Ising model on the edge-centred cubic lattice, with J₁, J₂, J₃, J₃′ and J₃″

The infinite edge-centred cubic lattice consists of the integer points (x, y, z) with no odd coordinate (type A) or one (type B), with metric R² = x² + y² + z². Each site has a spin σ = ±1, and H = Σ J σᵢσⱼ, counting each pair once, with couplings labelled by symmetry class.

class | R² | example | pairs per site
1 | 1 | (0,0,0) to (1,0,0), A–B | 3/2
2 | 2 | (1,0,0) to (0,1,0), B–B | 3
3 | 4 | (0,1,0) to (2,1,0), B–B, no site at its midpoint | 3/2
3′ | 4 | (0,0,0) to (2,0,0), A–A | 3/4
3″ | 4 | (−1,0,0) to (1,0,0), B–B, a site at its midpoint | 3/4

Bound the ground-state energy per site, E₀, for (J₁, J₂, J₃, J₃′, J₃″) = (5, 3, 1, 1, 1), (−12, 11, 3, 5, 4), (−20, 6, 4, 5, −1) and (3, 1, 1, 1, −1).

With spatial averages C = ⟨σᵢσⱼ⟩, the energy per site is E = (3/2)J₁C₁ + 3J₂C₂ + (3/2)J₃C₃ + (3/4)J₃′C₃′ + (3/4)J₃″C₃″. An inequality that holds in every state of a small cluster can be averaged over all the cluster's symmetry images. That makes it a linear constraint on these moments in any configuration, periodic or not. Below, a, b, c, … are the values on a cluster's sites, in order, and brackets give the classes of their pairs. Each step adds a constraint that the last optimum violates, and minimizes E again. The steps were picked from a wider search, with the final certificate known.

For (5, 3, 1, 1, 1), E = (15/2)C₁ + 9C₂ + (3/2)C₃ + (3/4)C₃′ + (3/4)C₃″. Term by term, E ≥ −39/2 at the moments (C₁, C₂, C₃, C₃′, C₃″) = (−1, −1, −1, −1, −1).
On the right triangle a (0,0,0), b (1,0,0), c (0,1,0) [ab, ac in class 1; bc in 2], ⟨(a+b+c)²⟩ = 3 + 4C₁ + 2C₂ ≥ 1, as the sum is odd, so L₁ = 1 + 2C₁ + C₂ ≥ 0. It was −2 at the last optimum; now linear programming gives E ≥ −12 at (0, −1, −1, −1, −1).
On the equilateral triangle a (1,0,0), b (0,1,0), c (0,0,1) [all pairs in class 2], (a+b+c)² ≥ 1 gives L₂ = 1 + 3C₂ ≥ 0. It was −2; now E ≥ −17/2 at (−1/3, −1/3, −1, −1, −1).
On (1,0,0), (0,1,0), (2,1,0) [ab, ac in 2; bc in 3], (a+b+c)² ≥ 1 gives L₃ = 1 + 2C₂ + C₃ ≥ 0. It was −2/3; now E ≥ −15/2 at (−1/3, −1/3, −1/3, −1, −1).
On (0,0,0), (1,0,0), (2,0,0) [ab, bc in 1; ac in 3′], (a+b+c)² ≥ 1 gives L₄ = 1 + 2C₁ + C₃′ ≥ 0. It was −2/3; now E ≥ −7 at (−1/3, −1/3, −1/3, −1/3, −1).
On (−1,0,0), (0,0,0), (1,0,0) [ab, bc in 1; ac in 3″], (a+b+c)² ≥ 1 gives L₅ = 1 + 2C₁ + C₃″ ≥ 0. It was −2/3; now E ≥ −13/2 at (−1/3, −1/3, −1/3, −1/3, −1/3).
On a (−1,0,0), b (0,0,0), c (1,0,0), d (0,1,0), e (0,0,1) [ab, bc, bd, be in 1; ad, ae, cd, ce, de in 2; ac in 3″], ⟨(a+b+c+d+e)²⟩ = 5 + 8C₁ + 10C₂ + 2C₃″ ≥ 1, so L₆ = 2 + 4C₁ + 5C₂ + C₃″ ≥ 0. It was −4/3; now E ≥ −11/2 at (−1/3, −1/3, −1/3, −1/3, 1).
The certificate is E + 11/2 = L₁ + (3/2)L₃ + (3/4)L₄ + L₆ + (1/4)(1 − C₃″), in which no term is negative. From above, a search of periodic cells suggests σ = −1 only at (0,0,0), (0,2,0), (1,2,0), (0,0,1), (0,1,2), (1,2,2), (0,3,2), (0,0,3), with periods (2,0,2), (2,0,−2), (0,4,0) (16-site cell). Per cell 16 of 24, 32 of 48, 16 of 24, 8 of 12 and 0 of 12 pairs are antiparallel, which matches the optimum, so E₀ = −11/2.
Relative to the ordering energy (a uniformly random configuration’s energy minus this one’s), 11/2, the gap went 255%, 118%, 55%, 36%, 27%, 18%, 0, and dropping one constraint reopens it to 9.1% (L₁), 18% (L₃), 9.1% (L₄) or 18% (L₆). For general couplings the multipliers are (5J₁ − 8J₂ + 8J₃ − 5J₃′)/4 on L₁, 3J₃/2 on L₃, 3J₃′/4 on L₄, (4J₂ + J₃′ − J₁ − 4J₃)/4 on L₆ and (4J₂ + J₃′ − J₁ − 4J₃ − 3J₃″)/4 on (1 − C₃″). Varying J₃ alone, the proof holds for 1/2 ≤ J₃ ≤ 5/4.

For (−12, 11, 3, 5, 4), E = −18C₁ + 33C₂ + (9/2)C₃ + (15/4)C₃′ + 3C₃″. With L₁ to L₆, E ≥ −149/4 at (1, −1/3, −1/3, −1, −1).
On the sites of L₁, (b+c−a)² ≥ 1 gives L₇ = 1 − 2C₁ + C₂ ≥ 0. It was −4/3; now E ≥ −101/4 at (1/3, −1/3, −1/3, −1, −1).
On the sites of L₄, (a−b+c)² ≥ 1 gives L₈ = 1 − 2C₁ + C₃′ ≥ 0. It was −2/3; now E ≥ −91/4 at (1/3, −1/3, −1/3, −1/3, −1).
On the sites of L₅, (a−b+c)² ≥ 1 gives L₉ = 1 − 2C₁ + C₃″ ≥ 0. It was −2/3; now E ≥ −83/4 at (1/3, −1/3, −1/3, −1/3, −1/3).
On the sites of L₆, ⟨(a−b+c+d+e)²⟩ = 5 − 8C₁ + 10C₂ + 2C₃″ ≥ 1, so L₁₀ = 2 − 4C₁ + 5C₂ + C₃″ ≥ 0. It was −4/3; now E ≥ −69/4 at (0, −1/3, −1/3, −1, −1/3).
On a (0,−1,0), b (−1,0,0), c (1,0,0), d (0,1,0), e (0,0,1) [ab, ac, ae, bd, be, cd, ce, de in 2; ad, bc in 3″], ⟨(a+b+c+d+e)²⟩ = 5 + 16C₂ + 4C₃″ ≥ 1, so L₁₁ = 1 + 4C₂ + C₃″ ≥ 0. It was −2/3; now E ≥ −17 at (1/6, −1/3, −1/3, −2/3, 1/3).
On a (0,−1,0), b (−1,0,0), c (0,0,0), d (1,0,0), e (0,1,0), f (0,0,1) [ac, bc, cd, ce, cf in 1; ab, ad, af, be, bf, de, df, ef in 2; ae, bd in 3″], ⟨(a+b−c+d+e+2f)²⟩ = 9 − 12C₁ + 24C₂ + 4C₃″ ≥ 1, so L₁₂ = 2 − 3C₁ + 6C₂ + C₃″ ≥ 0. It was −1/6; now E ≥ −67/4 at (1/3, −1/3, −1/3, −1/3, 1).
The certificate is E + 67/4 = (5/2)L₂ + (9/2)L₃ + (15/4)L₈ + (3/2)L₁₀ + (3/2)L₁₂. Take σ = −1 only at (0,0,0), (0,1,0), (0,2,0), (1,2,0), (0,3,0), (0,0,1), (1,2,2), (0,0,3), with periods (2,0,2), (2,0,−2), (0,4,0) (16-site cell). Per cell 8 of 24, 32 of 48, 16 of 24, 8 of 12 and 0 of 12 pairs are antiparallel, which matches the optimum, so E₀ = −67/4.
Relative to the ordering energy, 67/4, the gap went 122%, 51%, 36%, 24%, 3.0%, 1.5%, 0, and dropping one constraint reopens it to 3.0% (L₂), 18% (L₃), 15% (L₈) or 1.5% (L₁₂). Dropping just L₁₀ costs nothing. As C₃″ = 1 − 3L₂ − 3L₁₀ + 4L₁₂, and C₃″ ≤ 1 always, any configuration within ε of E₀ has 1 − 2ε ≤ C₃″ ≤ 1.

For (−20, 6, 4, 5, −1), E = −30C₁ + 18C₂ + 6C₃ + (15/4)C₃′ − (3/4)C₃″. With L₁ to L₁₂, E ≥ −87/4 at (1/2, 0, −1, 0, 1).
The certificate is E + 87/4 = (27/8)L₃ + (45/4)L₇ + (15/4)L₈ + (21/8)(1 + C₃) + (3/4)(1 − C₃″). Take σ = −1 only at (0,0,0), (1,0,0), (3,0,0), (0,1,0), (0,3,0), (0,0,1), (0,0,3), with periods (2,2,2), (2,−2,2), (−2,2,2) (16-site cell). Per cell 6 of 24, 24 of 48, 24 of 24, 6 of 12 and 0 of 12 pairs are antiparallel, which matches the optimum, so E₀ = −87/4.
Relative to the ordering energy, 87/4, dropping one constraint reopens the gap to 10% (L₃), 35% (L₇) or 17% (L₈). The simpler choice of σ = −1 only where x + y − z ≡ 0, 3 mod 4 (8-site cell) has moments (0, 0, −1, −1, −1), so the certificate's nonzero terms are L₇ = 1 and 1 − C₃″ = 2, and it lies (45/4)·1 + (3/4)·2 = 51/4 above the lower bound.

For (3, 1, 1, 1, −1), E = (9/2)C₁ + 3C₂ + (3/2)C₃ + (3/4)C₃′ − (3/4)C₃″. With L₁ to L₁₂, E ≥ −9/2 at (−1/2, 0, −1, 0, 1).
The certificate is E + 9/2 = (3/2)L₁ + (3/4)L₃ + (3/4)L₄ + (3/4)(1 + C₃) + (3/4)(1 − C₃″). Take σ = +1 only at (0,0,0), (2,1,0), (1,2,0), (2,0,1), (0,2,1), (1,0,2), (0,1,2), with periods (2,2,2), (2,−2,2), (−2,2,2) (16-site cell). Per cell 18 of 24, 24 of 48, 24 of 24, 6 of 12 and 0 of 12 pairs are antiparallel, which matches the optimum, so E₀ = −9/2.
Relative to the ordering energy, 9/2, dropping one constraint reopens the gap to 20% (L₁), 11% (L₃) or 17% (L₄). For general couplings the multipliers are (3J₁ − 3J₃′)/4 on L₁, (12J₂ + 3J₃′ − 3J₁)/8 on L₃, 3J₃′/4 on L₄, (3J₁ − 12J₂ + 12J₃ − 3J₃′)/8 on (1 + C₃) and −3J₃″/4 on (1 − C₃″). Varying J₃′ alone, the proof holds for 0 ≤ J₃′ ≤ 3. Above 3 the structure is beaten by σ = −1 only at (0,0,0), (0,2,0), (1,2,0), (0,0,1), (0,1,2), (1,2,2), (0,3,2), (0,0,3), with periods (2,0,2), (2,0,−2), (0,4,0) (16-site cell), with moments (−1/3, −1/3, −1/3, −1/3, 1).

The searches whose results were kept took 0.8 s.